Pairing of 10 active neutrons in the orbits above ¹³²Sn: quasi-spin bounds

Above a frozen core, the model keeps four levels (f7/2, p3/2, p1/2, h9/2) at ε = 0, 0.9, 1.4, 1.6 MeV, with room for 4, 2, 1, 5 time-reversed pairs. Of the 10 neutrons, one in f7/2 and one in p3/2 stay unpaired (seniority 2), and their fixed energy 0.9 is left out. With p_j pairs in level j, and S₊ = Σ S_j₊ creating a pair in any state,
H = 1.8 p₂ + 2.8 p₃ + 3.2 p₄ − G S₊S₋, G = 0.08 MeV.
Bound the lowest energy E in this sector.

Bounds are rounded outwards (lower ones down, upper ones up), and the terms that go into them to the safe side. Gaps come from the printed numbers, unless stated otherwise.

Blocking leaves Ω = 3, 1, 1, 5 places for 4 pairs. The levels are quasi-spins 3/2, 1/2, 1/2, 5/2, with S_j₊S_j₋ = p_j(Ω_j − p_j + 1). The Fermi sea p = (3, 1, 0, 0) gives E ≤ 1.8 − 0.08·(3·1 + 1·1) = 1.48. The total quasi-spin is ≤ 5, so its Casimir gives S₊S₋ ≤ 4·7 = 28 and E ≥ 1.8 − 0.08·28 = −0.44. The state φ that attains 28 fills each level to 2/5, and has energy (2/5)·20.6 − 2.24 ≤ 6.0000.

Schur complement. The state φ draws 4 of 10 places without replacement, so its energy variance is (4·6/9)·[62.28/10 − (20.6/10)²] ≤ 5.29174. Orthogonal to φ the quasi-spin is ≤ 4, so S₊S₋ ≤ 3·6 and H ≥ 1.8 − 0.08·18 = 0.36. The lower root of (6 − E)(0.36 − E) = 5.29174 gives E ≥ −0.4593.

Cauchy–Schwarz. With weights w = 0.47, 0.24, 0.06, 0.23 of sum 1, S₊S₋ ≤ Σ S_j₊S_j₋/w_j, so H ≥ Σ f_j(p_j) with convex f_j:
f₁ = −(0.08/0.47) p(4 − p), increments −0.5106, −0.1702, 0.1702
f₂ = 1.8 p − (0.08/0.24) p(2 − p), increments 1.4667
f₃ = 2.8 p − (0.08/0.06) p(2 − p), increments 1.4667
f₄ = 3.2 p − (0.08/0.23) p(6 − p), increments 1.4609, 2.1565, 2.8522, 3.5478, 4.2435
The 4 smallest increments end at 1.4609 (next: 1.4667) and give p = (3, 0, 0, 1), so E ≥ −0.51064 + 0 + 0 + 1.46086 ≥ 0.9502.

Barta. No off-diagonal element of H is positive, so E is at least the least local energy Hψ/ψ of any ψ > 0. With the amplitude Π x_j^p_j on each placement of the 4 pairs, Hψ/ψ = Σ 2ε_j p_j − G[4 + (Σ p_j/x_j)(Σ (Ω_j − p_j) x_j)]. For x = 1, 0.9, 0.14, 0.12, the five lowest of the 15 fillings p and the highest are
(3, 1, 0, 0): 1.8 − 0.08·(4 + 4.11112·0.74) ≥ 1.2366
(3, 0, 1, 0): 2.8 − 0.08·(4 + 10.14286·1.5) ≥ 1.2628
(0, 0, 0, 4): 12.8 − 0.08·(4 + 33.33334·4.16) ≥ 1.3866
(0, 0, 1, 3): 12.4 − 0.08·(4 + 32.14286·4.14) ≥ 1.4342
(3, 0, 0, 1): 3.2 − 0.08·(4 + 11.33334·1.52) ≥ 1.5018
(1, 1, 0, 2): 8.2 − 0.08·(4 + 18.77778·2.5) ≥ 4.1244
So E ≥ 1.2366.

Pair vibrations (RPA). Close the lowest two levels, with four pairs and energy 1.8. Let b = S_j₋/√Ω_j above and S_j₊/√Ω_j below. Then b†b is at most the number of excitations and [b, b†] ≤ 1, so Bogoliubov's sum of squares for true bosons, if stable, still bounds H from below. The modes solve
3/z + 1/(z − 1.8) + 1/(2.8 − z) + 5/(3.2 − z) = 1/0.08.
At z = 1.97596 the left side is at most 1.51825 + 5.68311 + 1.21354 + 4.08484 < 1/0.08, so this chemical potential is stable, and the roots below that are ≤ 0.27146 and 1.97596. Their shifts from the closed levels give the zero-point energy, so E ≥ 1.8 − (0.27146 − 0) − (1.97596 − 1.8) ≥ 1.3525.

The projected BCS state (S₁₊ + 0.37 S₂₊ + 0.042 S₃₊ + 0.033 S₄₊)⁴|blocked⟩/4! has a squared norm of about 0.147, the t⁴ coefficient of (1 + t)³ (1 + 0.1369 t) (1 + 0.001764 t) (1 + 0.001089 t)⁵. It has ⟨p⟩ ≈ 2.98, 0.951, 0.0171, 0.0530 and, from unrounded values, Σ 2ε_j⟨p_j⟩ ≤ 1.928528 and ⟨S₊S₋⟩ ≥ 6.776171, so E ≤ 1.928528 − 0.08·6.776171 ≤ 1.38644. Barta's least and greatest local energies Hψ/ψ for a converged ψ > 0 (15 components, 10 ms) give 1.38517 ≤ E ≤ 1.38518, with ⟨p⟩ ≈ 2.98, 0.948, 0.0187, 0.0547. That upper bound is a gain of 0.09482 MeV on the sea, of which this projected state misses 1.3%.

The column G = 0.08 gives the gap from each lower bound above to 1.38518, as a share of that gain. The other two use their own gains, and retuned, unrounded bounds.
method | G = 0.02 | G = 0.08 | G = 0.32 | time
Casimir | 10633% | 1925% | 160% | <1 ms
Schur | 23072% | 1945% | 92% | <1 ms
Cauchy–Schwarz | 1769% | 459% | 81% | 50 ms
Barta | 225% | 157% | 18% | 40 ms
bosons | 2.6% | 34% | 77% | 20 ms